O(3) quantum rotors on the breathing kagome lattice

Each site of the infinite breathing kagome lattice (up and down triangles share corners) has a unit vector n with 3 components, whose squared angular momentum L² has levels l(l + 1). A site has 2 up bonds and 2 down bonds.
H = ½ Σ L_i² − ¼ Σ_up n_i·n_j − ½ Σ_down n_i·n_j.
Bound the ground-state energy per site, e.

Bounds are rounded outwards (lower ones down, upper ones up). Gaps come from the printed bounds.

Write the coupling as −¾n·γn, where the matrix γ has 1/6 on up bonds and 1/3 on down bonds. Then −1 ≤ γ ≤ 1, and dropping L² gives e ≥ −3/4. Next give each bond the share |γ_ij| of its ends' kinetic energy. Its ground state is rotation invariant, and there it is |γ_ij| times the pendulum L² − (3/2) cos θ, with cos θ = n_i·n_j, which is tridiagonal on the zonal harmonics C_l, since cos θ C_l = ((l + 1)C_(l+1) + l C_(l−1))/(2l + 1). Its off-diagonal entries are negative, so putting any positive numbers in place of the C_l bounds it by the least ratio of a row's value to its C_l. Successive ratios C_l/C_(l−1) = 0.224, 0.0955, 0.0561, 1, 1, … give at least −0.3362. The shares add up to ½ per site, so e ≥ −0.169.

Completing a square gives L_i² ≥ div F_i − F_i² for any tangent field F_i. For a matrix B = b(γ), let F_i be the part of (Bn)_i tangent to the sphere, and s = n_i·(Bn)_i. Then L_i² ≥ 2(B_ii − s) + s² − (Bn)_i², and s² − 2s ≥ −1. What is left of H is a quadratic form in unit vectors, which its extreme eigenvalue bounds, so
e ≥ tr b − 1/2 − ½ max(b² + (3/2)γ),
with the trace taken per site and the maximum over −1 ≤ γ ≤ 1. Closed walks, with steps u = 1/6 and v = 1/3, give tr γ² = 2u² + 2v² = 5/18, tr γ³ = 2u³ + 2v³ = 1/12, tr γ⁴ = 6u⁴ + 16u²v² + 6v⁴ = 83/648, tr γ⁵ = 10u⁵ + 20u³v² + 20u²v³ + 10v⁵ = 95/1296 and tr γ⁶ = 22u⁶ + 96u⁴v² + 28u³v³ + 96u²v⁴ + 22v⁶ ≈ 0.0766, while tr γ = 0.
b = 1.273 − 0.589γ has tr b = 1.273 and b² + (3/2)γ = 1.620529 + 0.000406γ + 0.346921γ² ≤ 1.9679, so e ≥ −0.211.
b = 1.302 − 0.629γ − 0.207γ² has tr b = 1.2445 and b² + (3/2)γ = 1.695204 − 0.137916γ − 0.143387γ² + 0.260406γ³ + 0.042849γ⁴ ≤ 1.7172, so e ≥ −0.115.
b = 1.298 − 0.59γ − 0.19γ² − 0.086γ³ has tr b ≈ 1.23806 and b² + (3/2)γ = 1.684804 − 0.03164γ − 0.14514γ² + 0.000944γ³ + 0.13758γ⁴ + 0.03268γ⁵ + 0.007396γ⁶ ≤ 1.6867, so e ≥ −0.106.
The spherical model's b = √(1.5547 − (3/2)γ) has tr b ≥ 1.1878 by Gauss quadrature, so e ≥ −0.090.

From above, independent rotors with |ψ|² = exp(κ cos θ) have ⟨cos θ⟩ = m(κ) = coth κ − 1/κ and energy ¼κm − ¾m². No κ that was tried goes below 0. Let h = (3/2)γn. The Jastrow state |ψ|² = exp(½β Σ n·h) has, by parts, the energy (¼β − ½)⟨n·h⟩. Take β = 0.89. Given the neighbours, n·h has the mean |h|m(β|h|). As m(x)/x falls, |h| ≤ 3/2, and ⟨h²⟩ ≥ 5/8 by Griffiths' inequality, ⟨n·h⟩ ≥ (5/12)m(1.335) ≥ 0.1665, and e ≤ −0.046. Let |ψ|² be the distribution of the directions of Gaussian vectors, each component with covariance R = (3/2 + 0.56 − (3/2)γ)^(−1/2). Their correlation ρ ≥ 0.08070 and 0.1639 across bonds gives ⟨n_i·n_j⟩ = (8/(3π))ρ ₂F₁(½, ½; 5/2; ρ²) ≥ 0.06854 and 0.1394. The kinetic energy is ⅛ of the Fisher information under rotations, which forgetting the lengths can't raise. So it is at most ¾(R_ii (R⁻¹)_ii − 1) ≤ 0.04522, and e ≤ 0.04522 − 1/4 × 0.06854 − 1/2 × 0.1394 ≤ −0.041.

The table collects the lower bounds, by the degree of b. Gaps to −0.046 are relative to the best trial state's |e|, 0.046.
method | e ≥ | gap | seconds
single bonds | −0.169 | 267% | –
degree 1 | −0.211 | 359% | 0.008
degree 2 | −0.115 | 150% | 0.01
degree 3 | −0.106 | 130% | 0.009
degree 5 | −0.093 | 102% | 0.03
degree 8 | −0.090 | 96% | 0.06
square root | −0.090 | 96% | 0.1
So −0.090 ≤ e ≤ −0.046. Second-order perturbation theory gives −(1/16 + 1/4)/6 ≈ −0.052, which isn't excluded. Spin waves give −3/4 + 1.159 ≈ 0.41, above a trial state.

With the coupling scaled, and the better lower bound's gap relative to the size of the upper bound:
factor | e ≥ (bonds) | e ≥ (square root) | e ≤ | state | gap
1/8 | −0.00293 | −0.00126 | −0.00081 | Jastrow | 56%
1/4 | −0.01163 | −0.00515 | −0.00322 | Jastrow | 60%
1/2 | −0.0455 | −0.0215 | −0.0125 | Jastrow | 72%
2 | −0.548 | −0.361 | −0.181 | product | 99%
4 | −1.533 | −1.182 | −0.943 | product | 25%
16 | −8.80 | −7.87 | −7.48 | product | 5.2%